A rank-one comparison for the transverse-field Ising model on a graph of six sites and nine bonds

Each site has a spin ½ with Pauli matrices X, Y, Z, and a string is a product of these. Enclose the lowest eigenvalue E₀ of
  (a) H = −2Z₁Z₂ − 2Z₁Z₃ − 2Z₂Z₃ − 2Z₂Z₄ − 2Z₃Z₄ − 2Z₃Z₅ − 2Z₃Z₆ − 2Z₄Z₆ − 2Z₅Z₆ − 3X₁ − 3X₂ − 3X₃ − 3X₄ − 3X₅ − 3X₆
  (b) H = −Z₁Z₂ + 2Z₁Z₃ + 2Z₂Z₃ − Z₂Z₄ + 2Z₃Z₄ + Z₃Z₅ + 2Z₃Z₆ − Z₄Z₆ + 2Z₅Z₆ − 3X₁ − 3X₂ − 2X₃ − 2X₄ − 2X₅ − 2X₆
  (c) H = −Z₁Z₂ + 2Z₁Z₃ − Z₂Z₃ − Z₂Z₄ + Z₃Z₄ + 2Z₃Z₅ − Z₃Z₆ − Z₄Z₆ − Z₅Z₆ − 3X₁ − 4X₂ − 3X₃ − 4X₄ − 3X₅ − 4X₆

Bounds, including intermediate ones, are rounded outwards (lower ones down, upper ones up). Percentages come from the rounded numbers as printed.

(a) Write H = T + V, with T the field. Flipping all spins changes neither. In the Z basis and in binary order from all up, with the first spin kept up, V = −18, −6, −10, −6, −6, −2, 2, −2, 2, 6, 2, −2, 6, 2, 6, −6, −6, 6, 2, 6, −2, 2, 6, 2, 6, 10, 6, 2, 2, −2, 2, −10. Adding the two minima gives E₀ ≥ −18 − 18 = −36.

By Perron–Frobenius the ground state is even under that flip, and an even excitation of T's ground state φ reverses at least two X's. In the even sector, T's lowest level is −18 and its next is Δ = 2(3 + 3) = 12 higher, so there T ≥ −6 − 12|φ⟩⟨φ|. With D = V + 19.07, this gives H + 25.07 ≥ D − Δ|φ⟩⟨φ|. As D is positive, the right side is nonnegative just when ⟨φ|D⁻¹|φ⟩ ≤ 1/Δ, and φ weights all configurations equally. Counting equal values of V together, 32⟨φ|D⁻¹|φ⟩ is
  1/1.07 + 2/9.07 + 5/13.07 + 5/17.07 + 10/21.07 + 8/25.07 + 1/29.07 ≤ 2.6587 ≤ 32/12,
which proves E₀ ≥ −25.07.

For an upper bound, take these blocks side by side (unnormalized, with Z = 1 on ↑):
  |↑⟩ + 3|↓⟩ on site 1, with ⟨X₁⟩ = 3/5, ⟨Z₁⟩ = −4/5
  |↑⟩ + 4|↓⟩ on site 2, with ⟨X₂⟩ = 8/17, ⟨Z₂⟩ = −15/17
  |↑⟩ + 5|↓⟩ on site 3, with ⟨X₃⟩ = 5/13, ⟨Z₃⟩ = −12/13
  |↑⟩ + 4|↓⟩ on site 4, with ⟨X₄⟩ = 8/17, ⟨Z₄⟩ = −15/17
  |↑⟩ + 3|↓⟩ on site 5, with ⟨X₅⟩ = 3/5, ⟨Z₅⟩ = −4/5
  |↑⟩ + 4|↓⟩ on site 6, with ⟨X₆⟩ = 8/17, ⟨Z₆⟩ = −15/17
A term's mean is the product of its parts' means in the blocks. This gives ⟨H⟩ = −2·(−4/5)·(−15/17) − 2·(−4/5)·(−12/13) − 2·(−15/17)·(−12/13) − 2·(−15/17)·(−15/17) − 2·(−12/13)·(−15/17) − 2·(−12/13)·(−4/5) − 2·(−12/13)·(−15/17) − 2·(−15/17)·(−15/17) − 2·(−4/5)·(−15/17) − 3·(3/5) − 3·(8/17) − 3·(5/13) − 3·(8/17) − 3·(3/5) − 3·(8/17) ≤ −22.7675.

Hence −25.07 ≤ E₀ ≤ −22.7675, a gap of 48% of the trial energy's depth below the lowest level of the field alone (at −18). Numerically (uncertified) E₀ ≈ −23.2284, so the lower bound has 80% of the slack.

(b) Now V = 8, 2, 2, 4, 8, −2, 2, 0, −10, −8, −12, −2, −2, −4, −4, 2, 8, 2, 2, 4, 4, −6, −2, −4, −2, 0, −4, 6, 2, 0, 0, 6. Adding the two minima gives E₀ ≥ −14 − 12 = −26.

In the even sector, T's lowest level is −14 and its next is Δ = 2(2 + 2) = 8 higher, so there T ≥ −6 − 8|φ⟩⟨φ|. With D = V + 12.86, this gives H + 18.86 ≥ D − Δ|φ⟩⟨φ|. Then 32⟨φ|D⁻¹|φ⟩ is
  1/0.86 + 1/2.86 + 1/4.86 + 1/6.86 + 4/8.86 + 5/10.86 + 4/12.86 + 7/14.86 + 3/16.86 + 2/18.86 + 3/20.86 ≤ 3.9858 ≤ 32/8,
which proves E₀ ≥ −18.86.

For an upper bound, take these blocks side by side:
  |↑↑⟩ + 7|↑↓⟩ + |↓↑⟩ + 3|↓↓⟩ on sites 1 and 3, with ⟨X₁⟩ = 11/15, ⟨Z₁⟩ = 2/3, ⟨X₃⟩ = 1/3, ⟨Z₃⟩ = −14/15, ⟨Z₁Z₃⟩ = −2/3
  7|↑↑⟩ + 2|↑↓⟩ + 3|↓↑⟩ + |↓↓⟩ on sites 2 and 4, with ⟨X₂⟩ = 46/63, ⟨Z₂⟩ = 43/63, ⟨X₄⟩ = 34/63, ⟨Z₄⟩ = 53/63, ⟨Z₂Z₄⟩ = 37/63
  2|↑↑⟩ + |↑↓⟩ + 3|↓↑⟩ + |↓↓⟩ on sites 5 and 6, with ⟨X₅⟩ = 14/15, ⟨Z₅⟩ = ⟨Z₅Z₆⟩ = −1/3, ⟨X₆⟩ = 2/3, ⟨Z₆⟩ = 11/15
This gives ⟨H⟩ = −(2/3)·(43/63) + 2·(−2/3) + 2·(43/63)·(−14/15) − 37/63 + 2·(−14/15)·(53/63) + (−14/15)·(−1/3) + 2·(−14/15)·(11/15) − (53/63)·(11/15) + 2·(−1/3) − 3·(11/15) − 3·(46/63) − 2·(1/3) − 2·(34/63) − 2·(14/15) − 2·(2/3) ≤ −16.8979.

Hence −18.86 ≤ E₀ ≤ −16.8979, a gap of 68% of the trial energy's depth below the lowest level of the field alone (at −14). Numerically E₀ ≈ −17.4101, so the lower bound has 74% of the slack.

(c) Now V = −1, 5, −3, −1, 1, 3, −1, −3, −7, −5, −1, −3, −1, −3, 5, −1, 5, 11, 3, 5, 3, 5, 1, −1, −5, −3, 1, −1, −3, −5, 3, −3. Adding the two minima gives E₀ ≥ −21 − 7 = −28.

In the even sector, T's lowest level is −21 and its next is Δ = 2(3 + 3) = 12 higher, so there T ≥ −9 − 12|φ⟩⟨φ|. With D = V + 13.11, this gives H + 22.11 ≥ D − Δ|φ⟩⟨φ|. Then 32⟨φ|D⁻¹|φ⟩ is
  1/6.11 + 3/8.11 + 7/10.11 + 8/12.11 + 3/14.11 + 4/16.11 + 5/18.11 + 1/24.11 ≤ 2.6651 ≤ 32/12,
which proves E₀ ≥ −22.11.

For an upper bound, take these blocks side by side:
  3|↑↑↑⟩ + 4|↑↑↓⟩ + 6|↑↓↑⟩ + 4|↑↓↓⟩ + 4|↓↑↑⟩ + 6|↓↑↓⟩ + 4|↓↓↑⟩ + 3|↓↓↓⟩ on sites 1, 3 and 5, with ⟨X₁⟩ = ⟨X₅⟩ = 72/77, ⟨Z₁⟩ = ⟨Z₃⟩ = ⟨Z₅⟩ = 0, ⟨X₃⟩ = 68/77, ⟨Z₁Z₃⟩ = ⟨Z₃Z₅⟩ = −27/77
  7|↑↑↑⟩ + 6|↑↑↓⟩ + 5|↑↓↑⟩ + 6|↑↓↓⟩ + 6|↓↑↑⟩ + 5|↓↑↓⟩ + 6|↓↓↑⟩ + 7|↓↓↓⟩ on sites 2, 4 and 6, with ⟨X₂⟩ = ⟨X₆⟩ = 72/73, ⟨Z₂⟩ = ⟨Z₄⟩ = ⟨Z₆⟩ = 0, ⟨X₄⟩ = 71/73, ⟨Z₂Z₄⟩ = ⟨Z₄Z₆⟩ = 12/73
This gives ⟨H⟩ = 2·(−27/77) − 12/73 + 2·(−27/77) − 12/73 − 3·(72/77) − 4·(72/73) − 3·(68/77) − 4·(71/73) − 3·(72/77) − 4·(72/73) ≤ −21.7719.

Hence −22.11 ≤ E₀ ≤ −21.7719, a gap of 44% of the trial energy's depth below the lowest level of the field alone (at −21). Numerically E₀ ≈ −22.0058, so the upper bound has 69% of the slack.